Confinement by zero-point motion across flat valleys

A particle in four dimensions has H = −∇² + V with V = 8x²y² + 8x²u² + y²z²/2 + 2y²u² + 8z²u² (ħ²/2m = 1). E₀ is its lowest energy. V vanishes along every axis. Show that the spectrum is discrete all the same, and enclose E₀.

Bounds are rounded outwards (lower ones down, upper ones up), and the constant 1.018 is rounded down. Percentage gaps come from the rounded numbers as printed.

Split each term 2kx²y² of V into equal halves. One borrows a share s of y's kinetic energy, with −s∂²/∂y² + kx²y² ≥ √(sk)|x|, and the other borrows likewise from x. What is left separates, and −μ∂²/∂x² + g|x| ≥ 1.018(μg²)^(1/3) by the first zero of Ai′. That operator has a discrete spectrum, so H has too.

Let x lend 1/4, y lend 9/64, z lend 1/4 and u lend 9/64 to each term that contains it. Then
  x: μ = 1 − 2(1/4) = 1/2, g = √((9/64)·4) + √((9/64)·4) = 3/4 + 3/4 = 3/2, μg² = 9/8
  y: μ = 1 − 3(9/64) = 37/64, g = √((1/4)·4) + √((1/4)·(1/4)) + √((9/64)·1) = 1 + 1/4 + 3/8 = 13/8, μg² = 6253/4096
  z: μ = 1 − 2(1/4) = 1/2, g = √((9/64)·(1/4)) + √((9/64)·4) = 3/16 + 3/4 = 15/16, μg² = 225/512
  u: μ = 1 − 3(9/64) = 37/64, g = √((1/4)·4) + √((9/64)·1) + √((1/4)·4) = 1 + 3/8 + 1 = 19/8, μg² = 13357/4096
so E₀ ≥ 1.018[(9/8)^(1/3) + (6253/4096)^(1/3) + (225/512)^(1/3) + (13357/4096)^(1/3)] > 4.51.

Upper bound. Let ψ² be Gaussian with variances (α, β, δ, ε) and mean 0, so that its kinetic energy is 1/(4α) + 1/(4β) + 1/(4δ) + 1/(4ε). Here ⟨V⟩ = 8αβ + 8αε + βδ/2 + 2βε + 8δε. With α = 1/5, β = 2/5, δ = 2/5 and ε = 1/5, E₀ ≤ (5/4 + 5/8 + 5/8 + 5/4) + (16/25 + 8/25 + 2/25 + 4/25 + 16/25) = 559/100 = 5.59.

So 4.51 ≤ E₀ ≤ 5.59, a gap of 19% of the upper bound.